A quantum dot of 20 unit cubes in three layers

Layer 1:
· · · ·
A B C ·
· D E ·

Layer 2:
· F G ·
H I J K
L M N ·

Layer 3:
· O P ·
· Q R ·
· S T ·

Layers are stacked along z, with x to the right and y up the page. Bound the lowest eigenvalue λ of the continuum −∇² in the union of A to T, with ψ = 0 on its surface. How much does λ rise when one cube is removed?

Bounds, including those on each rise, are rounded outwards (lower ones down, upper ones up). Gaps and rises come from the printed bounds.

Enlarging the dot lowers λ, so the enclosing 4×3×3 box gives λ ≥ π²(1/16 + 1/9 + 1/9) ≥ 2.810. The ball of the same volume 20, with a radius just under 1.6839, lies lower too (Faber–Krahn), so λ ≥ π²/1.6839² ≥ 3.480. Along a wall-to-wall chord of length ℓ, the kinetic energy is at least π²/ℓ² per unit probability. Summed over the axis-parallel chords through a point, 1/ℓ² is 1/16 + 1/9 + 1/9 = 41/144 in I and J; 1/9 + 1/9 + 1/9 = 1/3 in M and N; 1/9 + 1/9 + 1/4 = 17/36 in B, C, Q, R, S and T; 1/16 + 1/4 + 1/4 = 9/16 in H; 1/9 + 1/4 + 1/4 = 11/18 in D, E, F, G, O and P; 1/9 + 1/4 + 1 = 49/36 in A and L; and no less in K. So λ ≥ 41π²/144 ≥ 2.810.

A plane section, which costs at least its own lowest level (certified separately), can replace two of the chords. Each cube then pays for its section and for the chord normal to it.

normal | sections and their lower bounds | a cheapest cube | λ ≥
x | BDFIMOQS, CEGJNPRT 2.72; AHL 9.58; K 19.73 | I: 2.72 + π²/16 | 3.33
y | ABCHIJKQR 2.57; DELMNST 3.26; FGOP 4.93 | I: 2.57 + π²/9 | 3.66
z | FGHIJKLMN 2.57; OPQRST 3.56; ABCDE 4.69 | I: 2.57 + π²/9 | 3.66

The inscribed 2×2×3 box BCDEIJMNQRST gives λ ≤ 11π²/18 ≤ 6.032. A better trial state mixes the normalized ground states of four boxes, each extended by zero: u₁ on BCDEIJMNQRST (2×2×3, level 6.032), u₂ on FGIJMNOPQRST (2×3×2, level 6.032), u₃ on ABCHIJ (3×1×2, level 13.44) and u₄ on HIJLMN (3×2×1, level 13.44). Where they overlap, (∫uᵢuⱼ, ∫∇uᵢ·∇uⱼ) is (0.656, 3.06) for u₁u₂; (0.394, 1.84) for u₁u₃ and u₂u₄; (0.580, 2.71) for u₁u₄; (0.184, −0.0506) for u₂u₃; (0.360, 2.18) for u₃u₄. These are rounded to the safe side, and ψ = 9u₁ + 10u₂ + 2u₃ + u₄ has ∫ψ² ≥ 345.384 and ∫|∇ψ|² ≤ 1868.308, so λ ≤ 5.410.

Hersch's method gives each shared face its own number p, and adds p∫ψ² over that face to the energy on one side and −p∫ψ² on the other, which changes nothing in total. Each cube then separates into intervals with these Robin coefficients at their ends (∞ at walls), and λ is at least the lowest cube's level. The table gives each interval's two coefficients and its ground state, with rounded constants and coordinates measured within the cube, and adds up the exact levels, each rounded down.

cube | x ends: ground state | y | z | level ≥
A | (∞, −1.9): sinh(1.80x) | (∞, ∞): sin(πy) | (∞, −1.6): sinh(1.43z) | −3.24 + 9.86 − 2.04 = 4.58
B | (1.9, 0.2): sin(1.18x + 0.56) | (0.7, ∞): sin(1.92(1−y)) | (∞, −1.2): sinh(0.790z) | 1.39 + 3.68 − 0.63 = 4.44
C | (−0.2, ∞): sin(1.43(1−x)) | (0.3, ∞): sin(1.74(1−y)) | (∞, −1.2): sinh(0.790z) | 2.05 + 3.03 − 0.63 = 4.45
D | (∞, 0.3): sin(1.74x) | (∞, −0.7): sin(0.921y) | (∞, −0.8): sin(0.759z) | 3.03 + 0.84 + 0.57 = 4.44
E | (−0.3, ∞): sin(1.35(1−x)) | (∞, −0.3): sin(1.35y) | (∞, −0.7): sin(0.921z) | 1.82 + 1.82 + 0.84 = 4.48
F | (∞, 0): sin(πx/2) | (−1.4, ∞): sinh(1.14(1−y)) | (∞, 0.5): sin(1.84z) | 2.46 − 1.31 + 3.37 = 4.52
G | (0, ∞): cos(πx/2) | (−1.4, ∞): sinh(1.14(1−y)) | (∞, 0.5): sin(1.84z) | 2.46 − 1.31 + 3.37 = 4.52
H | (∞, −2.2): sinh(2.14x) | (1.1, ∞): sin(2.06(1−y)) | (1.6, ∞): sin(2.20(1−z)) | −4.58 + 4.24 + 4.83 = 4.49
I | (2.2, 0.2): sin(1.22x + 0.51) | (0.4, 1.4): cos(1.19y − 0.32) | (1.2, 0.7): cos(1.26z − 0.76) | 1.49 + 1.41 + 1.59 = 4.49
J | (−0.2, 3.9): sin(1.11(1−x) + 0.28) | (0.6, 1.4): cos(1.27y − 0.44) | (1.2, 0.7): cos(1.26z − 0.76) | 1.24 + 1.62 + 1.59 = 4.45
K | (−3.9, ∞): sinh(3.90(1−x)) | (∞, ∞): sin(πy) | (∞, ∞): sin(πz) | −15.19 + 9.86 + 9.86 = 4.53
L | (∞, −2.3): sinh(2.25x) | (∞, −1.1): sinh(0.553y) | (∞, ∞): sin(πz) | −5.06 − 0.31 + 9.86 = 4.49
M | (2.3, 0.1): sin(1.18x + 0.47) | (∞, −0.4): sin(1.26y) | (0.8, 0.9): cos(1.22z − 0.58) | 1.39 + 1.59 + 1.48 = 4.46
N | (−0.1, ∞): sin(1.50(1−x)) | (∞, −0.6): sin(1.05y) | (0.7, 0.5): cos(1.04z − 0.59) | 2.26 + 1.10 + 1.08 = 4.44
O | (∞, 0.1): sin(1.63x) | (−0.8, ∞): sin(0.759(1−y)) | (−0.5, ∞): sin(1.17(1−z)) | 2.66 + 0.57 + 1.35 = 4.58
P | (−0.1, ∞): sin(1.50(1−x)) | (−0.7, ∞): sin(0.921(1−y)) | (−0.5, ∞): sin(1.17(1−z)) | 2.26 + 0.84 + 1.35 = 4.45
Q | (∞, 0): sin(πx/2) | (0.5, 0.8): cos(1.08y − 0.44) | (−0.7, ∞): sin(0.921(1−z)) | 2.46 + 1.15 + 0.84 = 4.45
R | (0, ∞): cos(πx/2) | (0.6, 0.7): cos(1.08y − 0.51) | (−0.7, ∞): sin(0.921(1−z)) | 2.46 + 1.16 + 0.84 = 4.46
S | (∞, 0.2): sin(1.69x) | (∞, −0.5): sin(1.17y) | (−0.9, ∞): sin(0.542(1−z)) | 2.85 + 1.35 + 0.29 = 4.49
T | (−0.2, ∞): sin(1.43(1−x)) | (∞, −0.6): sin(1.05y) | (−0.5, ∞): sin(1.17(1−z)) | 2.05 + 1.10 + 1.35 = 4.50

Hence λ ≥ 4.44, set by B, D and N, which beats the planes' 3.66. Subdividing tightens this. Each row below uses the optimal p on its grid for the lower bound, and Rayleigh–Ritz with piecewise triquadratic functions for the upper one. Graded parts grow as 1:3:5 from both ends.

parts per side | numbers p | functions | lower | upper | gap/upper | time
1 | 34 | 75 | 4.49 | 4.89 | 8.2% | 20 ms
2 equal | 376 | 903 | 4.60 | 4.83 | 4.8% | 90 ms
4 equal | 3424 | 8655 | 4.69 | 4.81 | 2.5% | 1.8 s
4 graded | 3424 | 8655 | 4.723 | 4.798 | 1.6% | 1.4 s
6 graded | 12024 | 30935 | 4.755 | 4.794 | 0.81% | 17 s

Removing a cube can only raise λ. The same method encloses the new level, here for seven of the cubes, favouring the well-occupied ones, beside the (uncertified) probability that each held before. Rises are measured from [4.755, 4.794].

removed | probability | lower | upper | rise
I | 22% | 8.65 | 8.97 | 80% to 89%
J, which cuts off K | 18% | 7.71 | 8.04 | 60% to 70%
M | 11% | 6.26 | 6.40 | 30% to 35%
N | 7.9% | 6.07 | 6.25 | 26% to 32%
R | 7.1% | 5.85 | 6.00 | 22% to 27%
S | 3.1% | 5.37 | 5.52 | 12% to 17%
T | 2.7% | 5.30 | 5.45 | 10% to 15%